A moment hierarchy for Fe₂₆ as a fullerene cage of 12 pentagons and 3 hexagons

Sites 1…5, 7, 8, 11…15, 17…22, 25, 26 are Fe³⁺ (s = 5/2); sites 6, 9, 10, 16, 23, 24 are Fe²⁺ (s = 2). H = Σ J Sᵢ·Sⱼ over 39 bonds (model values, cm⁻¹):
J = 10 on the path 1–2–…–5, the path 11–12–…–15, the path 17–18–…–22, 1–5, 2–11, 3–13, 4–15, 6–16, 7–8, 7–18, 8–20, 9–10, 17–25, 19–26, 22–26, 23–24, 25–26
J = −4 on 1–9, 5–6, 6–7, 8–9, 10–11, 10–21, 12–23, 14–24, 15–16, 16–17, 22–23, 24–25
It has 5.7×10¹⁹ states and 12 site symmetries. Enclose its ground-state energy E₀.

Bounds are rounded outwards (lower ones down, upper ones up). Gaps and percentages come from the printed bounds.

Luttinger–Tisza. As a matrix, J + diag(μ) ⪰ 0 for μ = 19.5 on {1,5,7,8,11,12,14,15,17,21,22,25}, 22.8 on {2,4,13,18,20,26}, 19.3 on {3,19} and 14.5 on {6,9,10,16,23,24}. Then H + ½Σ μSᵢ² is a sum of squares, and E₀ ≥ −½Σ μ s(s+1) = −½(12×19.5×8.75 + 6×22.8×8.75 + 2×19.3×8.75 + 6×14.5×6) ≥ −2052.2. With s² instead, unentangled states have ⟨H⟩ ≥ −1453.4.

Or split H into solvable pieces and their symmetry images, and add up the minima. S(A) sums the spins on the sites A:
  5 S₂·S(1,3,11) ≥ −5×(5/2)×(15/2 + 1) = −106.25 [6 images]
  5 S₃·S(2,4,13) ≥ −5×(5/2)×(15/2 + 1) = −106.25; likewise S₁₉·S(18,20,26)
  5 S₁·S(2,5) ≥ −5×(5/2)×(5 + 1) = −75 [12 images]
  −4 S₁·S₉ ≥ −4×(5/2)×2 = −20 [12 images]
  10 S₆·S₁₆ ≥ −10×2×(2 + 1) = −60; likewise S₉·S₁₀ and S₂₃·S₂₄
Pairs in several pieces get their full J: 2×5 = 10 on 1–2, 1–5, 2–3 (and pairs equivalent by symmetry). So E₀ ≥ −6×106.25 − 2×106.25 − 12×75 − 12×20 − 3×60 = −2170. Luttinger–Tisza's optimum would make −4 S₁·S₉ ≈ −21.1, below its minimum.

Matrix-product states of spin 0 keeping 10, 30, 100 and 300 multiplets (190 s) certify E₀ ≤ −1608.0, −1638.1, −1650.6 and −1654.3. From below, minimize ⟨H⟩ over moments that obey ⟨O†O⟩ ≥ 0 for O in a growing span of operators, and two commutator conditions that any ground state meets. Quadratics are Sᵢ·Sⱼ, Sᵢ×Sⱼ and the symmetric traceless tensors SᵢᵃSⱼᵇ (also with i = j). Gaps are relative to the best trial energy, −1654.3:
  the identity and the 26 spins, which is Luttinger–Tisza with the best μ (37 moments, <0.1 s): E₀ ≥ −2046.1, gap 24%
  + quadratics on the 39 bonds (363 moments, 0.2 s): E₀ ≥ −1726.1, gap 4.3%
  + quadratics on 117 pairs within distance 2 (1761 moments, 4 s): E₀ ≥ −1711.9, gap 3.5%
  + ⟨[H, Sᵢ·Sⱼ×Sₖ]⟩ = 0 on connected sites (1761 moments, 5 s): E₀ ≥ −1711.4, gap 3.5%
  + ⟨[O†, [H, O]]⟩ ≥ 0 on bonds (1761 moments, 4 s): E₀ ≥ −1711.1, gap 3.4%
So −65.82 ≤ E₀/26 ≤ −63.62. Entanglement gains at least −1453.4 + 1654.3 = 200.9 cm⁻¹, and the enclosure's width, 56.8, is 28% of that.

The quadratics gain 334.2 in reaching −1711.9. That bound falls to −1744.9 (10% of the gain lost) without Sᵢ·Sⱼ, falls to −2008.2 (89% of the gain lost) without Sᵢ×Sⱼ and barely changes without the tensors.

Uncertified mean ⟨Sᵢ·Sⱼ⟩ in the last relaxation (trial state in brackets), for 87 of the 325 pairs:
  distance 1: −5.95 (−5.79) on 12 pairs like 1–2, −6.89 (−6.80) on 6 pairs like 1–5, 2.88 (2.72) on 12 pairs like 1–9, −4.96 (−4.65) on 6 pairs like 2–3, −4.94 (−4.75) on 3 pairs like 6–16
  distance 2: 1.39 (1.24) on 12 pairs like 1–3, 2.96 (2.94) on 12 pairs like 1–4
  distance 3: −4.49 (−4.37) on 6 pairs like 1–7
  distance 4: 2.00 (1.96) on 6 pairs like 1–14
  distance 5: 3.35 (3.34) on 12 pairs like 1–24
The pieces' gap of 31% arises as the trial state's unrounded correlations give 5 S₂·S(1,3,11) ≈ −81 against −106.25, 5 S₃·S(2,4,13) ≈ −70 against −106.25, 5 S₁·S(2,5) ≈ −63 against −75, −4 S₁·S₉ ≈ −10.9 against −20 and 10 S₆·S₁₆ ≈ −47 against −60.

With ⟨H⟩ at most the trial energy, quadratics and commutators certify that in any ground state ⟨Sᵢ·Sⱼ⟩, averaged over the 12 pairs like 1–9, is in [0.73, 4.33], out of [−7, 5]. Likewise S(S+1) ≤ 153.1, so the total spin is at most 11.